8 repelling beads joined by 11 springs

Classical beads a to h move in three dimensions. Each of the springs ab, af, ah, bc, bf, cd, ce, de, dg, ef, gh has the energy r²/2, and each of the 28 pairs of beads adds 1/r, r being their distance. Springs can cross. Enclose the lowest energy E₀.

Bounds are rounded outwards (lower ones down, upper ones up) after allowing for numerical error, which can move even a round value, the best c is rounded down, and energies in other dimensions are rounded up. Gaps come from the printed bounds.

For any w > 0, 1/r ≥ m(w) − wr²/2 with m = (3/2)w^(1/3), and equality at w = 1/r³. Giving each pair a weight w leaves Σ m(w) plus a quadratic form in the positions, with the matrix Ω = L − L(w), where L is the springs' graph Laplacian and L(w) that of the weights. So Ω ⪰ 0 proves E₀ ≥ Σ m(w).

Equal weights. The degrees are 3, 3, 3, 3, 3, 3, 2, 2, and det(λ − L) = λ(λ − 1)(λ − 3)²(λ − 4)(λ − 5)(λ² − 6λ + 6). Its lowest nonzero root, 1, must cover the eigenvalue 8w of L(w), so w = 0.125 and E₀ ≥ 20.99.

Paths. There are 11, 12, 5 pairs at graph distances D = 1, 2, 3. Try w = c/D³. By Cauchy–Schwarz a pair's r² is at most D times the sum of r² along a shortest path, so it loads each spring there by c/D², shared equally among such paths. The loads, divided by c, are
ah dg: 1 + 3/4 + (7/3)/9 = 2.0093
bc ef: 1 + 3/4 + (4/3)/9 = 1.8981
gh: 1 + 2/4 + (7/3)/9 = 1.7593
ab af cd de: 1 + 2/4 + (4/3)/9 = 1.6481
bf ce: 1 + 1/4 = 1.25
Loads up to 1 keep Ω ⪰ 0, so c ≈ 0.4977. The unrounded c gives m ≈ 1.1887, 0.5944, 0.3962 and E₀ ≥ 22.18. Testing Ω directly allows c = 0.6206, for 23.88.

Free weights. E is convex in the Gram matrix of the beads, so its minimum in 7 dimensions is easy to find, and its unrounded distances give the best w, here rounded down.
pairs | D | r | w | m
ab af cd de | 1 | 1.204 | 0.572 | 1.2452
ah dg | 1 | 1.354 | 0.402 | 1.1070
bc ef | 1 | 1.324 | 0.431 | 1.1331
bf ce | 1 | 1.043 | 0.882 | 1.4385
gh | 1 | 1.258 | 0.501 | 1.1913
ac ae bd df | 2 | 2.125 | 0.104 | 0.7054
ag dh | 2 | 2.179 | 0.0967 | 0.6885
be cf | 2 | 1.685 | 0.208 | 0.8887
bh cg eg fh | 2 | 2.274 | 0.085 | 0.6595
ad | 3 | 2.315 | 0.0806 | 0.6479
bg ch eh fg | 3 | 2.614 | 0.0559 | 0.5735
Ω has the diagonal 1.069, 0.662, 0.662, 1.069, 0.662, 0.662, 0.719, 0.719, and exact elimination finds only the positive pivots 1.07, 0.491, 0.09, 0.04, 0.274, 0.001, 0.006. So E₀ ≥ 25.085. Weights of 14 digits (<0.01 s) give 25.096439, and with the best of 150 descents in 3D,
25.096439 ≤ E₀ ≤ 25.096440.

Relative to the upper bound, the gap is 16% with equal weights, 12% with paths, 4.8% with the best c and under 0.0001% with free weights. The relaxed optimum spans 3 dimensions (numerically), with Σx² = 6.61, 5.22, 1.09 along its principal axes. The best energies found in 1D (31.6248) and in 2D (25.8077) obey the same bound.